³⁶Ar in the d5/2–s1/2–d3/2 shell model with a surface delta force

³⁶Ar is modelled as ten protons and ten neutrons outside an inert ¹⁶O core, in the finite basis of the orbits 0d5/2, 1s1/2 and 0d3/2 at ε = 0, 0.9 and 5.1 MeV. They interact only through the surface delta force −4πA δ(Ω₁₂), with all radial integrals set to 1 and A = 0.7 MeV. Bound the ground-state energy E, the lowest of 640 levels.

After allowing for any numerical error, bounds are rounded outwards (lower ones down, upper ones up). Gaps come from the printed numbers, and each set of other percentages is rounded to sum to 100%, counting any unlisted rest.

Diagonal elements of the interaction V, in MeV:
d5/2–d5/2, J = 0…5: −2.10, −1.14, −0.48, −0.64, −0.20, −1.00
d5/2–s1/2, J = 2, 3: −0.56, −1.40 (T = 0) and −0.84, 0 (T = 1)
d5/2–d3/2, J = 1…4: −2.52, −1.00, −0.52, −1.00 (T = 0) and 0, −0.24, 0, −0.80 (T = 1)
s1/2–s1/2, J = 0, 1: −0.70, −0.70
s1/2–d3/2, J = 1, 2: −1.40, −0.84 (T = 0) and 0, −0.56 (T = 1)
d3/2–d3/2, J = 0…3: −1.40, −0.84, −0.28, −0.84
Between J = 0 pairs in d5/2, s1/2, d3/2, V ≈ [−2.10, −1.21, −1.71; −1.21, −0.70, −0.99; −1.71, −0.99, −1.40].

Average over all determinants of protons (d5/2)⁶ (s1/2)² (d3/2)², neutrons (d5/2)⁶ (s1/2)² (d3/2)². Pair counts times means of the unrounded V, isospin 0 then 1, are 21·(−0.900) + 45·(−0.420) for d5/2–d5/2, 12·(−1.050) + 36·(−0.350) for d5/2–s1/2, 12·(−1.050) + 36·(−0.350) for d5/2–d3/2, 3·(−0.700) + 3·(−0.700) for s1/2–s1/2, 4·(−1.050) + 12·(−0.350) for s1/2–d3/2 and 2.5·(−0.840) + 3.5·(−0.467) for d3/2–d3/2. With Σε = 24, this centroid gives E ≤ −80.53.

H is the sum over 190 pairs of V + (ε₁ + ε₂)/19, whose lowest eigenvalues, with their (J, T), are at least −4.019 (0, 1), −4.011 (1, 0), −2.332 (3, 0), −2.234 (2, 1), −2.172 (2, 0), −2.067 (1, 0), −1.001 (5, 0), −0.799 (4, 1) and −0.732 (4, 0). So E ≥ 190·(−4.019) ≥ −763.61. By Yang's bound one pair state holds at most 20·6/(2·24) = 5/2 pairs, so filling the multiplets gives E ≥ (15/2)·(−4.019) + (15/2)·(−4.011) + (35/2)·(−2.332) + (75/2)·(−2.234) + (25/2)·(−2.172) + (15/2)·(−2.067) + (55/2)·(−1.001) + (135/2)·(−0.799) + 5·(−0.732) ≥ −312.59.

Minimizing ⟨H⟩ over two-body density matrices that obey necessary conditions gives a lower bound. Coupled to good angular momentum, the matrix has 63 entries. D, Q and G require ⟨O†O⟩ ≥ 0 for O = aa, a†a† and a†a, and T1 and T2 require ⟨O†O + OO†⟩ ≥ 0 for a†a†a† and a†a†a, in blocks labelled by the rank and isospin of O. Where a row's optimum clearly violates a block not yet imposed, one is named.
conditions | blocks, largest size | E ≥ | gap | violated eigenvalue | time
D | 10, 5 | −763.60 | 14160% | G(1, 0): −16 | 20 ms
DQ | 20, 5 | −92.79 | 156% | G(1, 0): −0.71 | 30 ms
DG | 22, 8 | −87.98 | 56% | Q(0, 1): −0.16 | 60 ms
DQG | 32, 8 | −85.92 | 13% | T2(3/2, 1/2): −0.049 | 70 ms
+T1 | 45, 22 | −85.92 | 13% | T2(3/2, 1/2): −0.049 | 0.1 s
+T2 | 60, 66 | −85.50 | 3.8% | – | 0.8 s
From above, Hartree–Fock (70 ms) gives −82.55 and diagonalization (640 states, 90 ms) gives −85.32. So −85.50 ≤ E ≤ −85.32 MeV, with the lower bound from the +T2 row, whose own certificate isn't printed. Gaps to that upper bound are shares of 4.79 MeV, the trial state's gain below the centroid.

In the trial state, the DQG certificate's squares make up its gap of 0.60 MeV (G 66%, Q 34%). Of its 12 G blocks, these matter most. Listed, from unrounded values, are the lowest eigenvalue at the DQ optimum, the MeV lost if the block is dropped, its squares' value in the trial state, and the main transitions in its leading square.
block | eigenvalue | loss | value | transitions
(1, 0) | −0.71 | 1.7 | 0.01 | 82% d5/2→d5/2, 13% d3/2→d3/2
(3, 0) | −0.71 | 0.23 | 0.14 | 46% d3/2→d5/2, 34% d5/2→d5/2, 16% d3/2→d3/2
(0, 1) | 0.14 | 0.17 | <0.001 | 53% d5/2→d5/2, 30% d3/2→d3/2, 17% s1/2→s1/2
(2, 0) | −0.32 | 0.12 | 0.15 | 53% d3/2→d5/2, 31% d3/2→s1/2, 7% s1/2→d3/2
(4, 0) | −0.28 | 0.016 | 0.07 | 89% d3/2→d5/2, 10% d5/2→d3/2
(1, 1) | 0.00 | 0.013 | 0.02 | 42% d3/2→d5/2, 24% d5/2→d5/2, 12% d3/2→d3/2

The orbits' occupations (uncertified), and the number of pairs in the fullest J = 0 isotriplet, with I the total spin:
optimum | d5/2 | s1/2 | d3/2 | pairs | ⟨I²⟩
DQ | 11.18 | 3.66 | 5.16 | 7.47 | −36.2
DQG | 11.58 | 3.69 | 4.73 | 3.56 | 0.04
+T1 | 11.58 | 3.69 | 4.73 | 3.56 | 0.04
+T2 | 11.60 | 3.72 | 4.68 | 3.29 | 0.1
Hartree–Fock | 11.87 | 3.77 | 4.36 | 2.94 | 8.4
diagonalization | 11.64 | 3.73 | 4.63 | 3.26 | 0

Neighbouring nuclei, with the same H, have these two lower bounds and upper bound:
nucleus | DQG | +T2, proton number fixed exactly | E ≤
³⁴Ar | −76.48 | −74.34 | −74.09
³⁵Ar | −81.44 | −80.04 | −78.74
³⁶Ar | −85.92 | −85.49 | −85.32
³⁷Ar | −89.04 | −88.48 | −88.31
For ³⁶Ar itself, fixing the proton number sharpens the result to E ≥ −85.49 MeV. Removing a neutron from ³⁶Ar changes E by 5.28 to 6.75 MeV. E(³⁵Ar) + E(³⁷Ar) − 2E(³⁶Ar) is between 2.12 and 3.93, so ³⁶Ar lies below its neighbours' mean.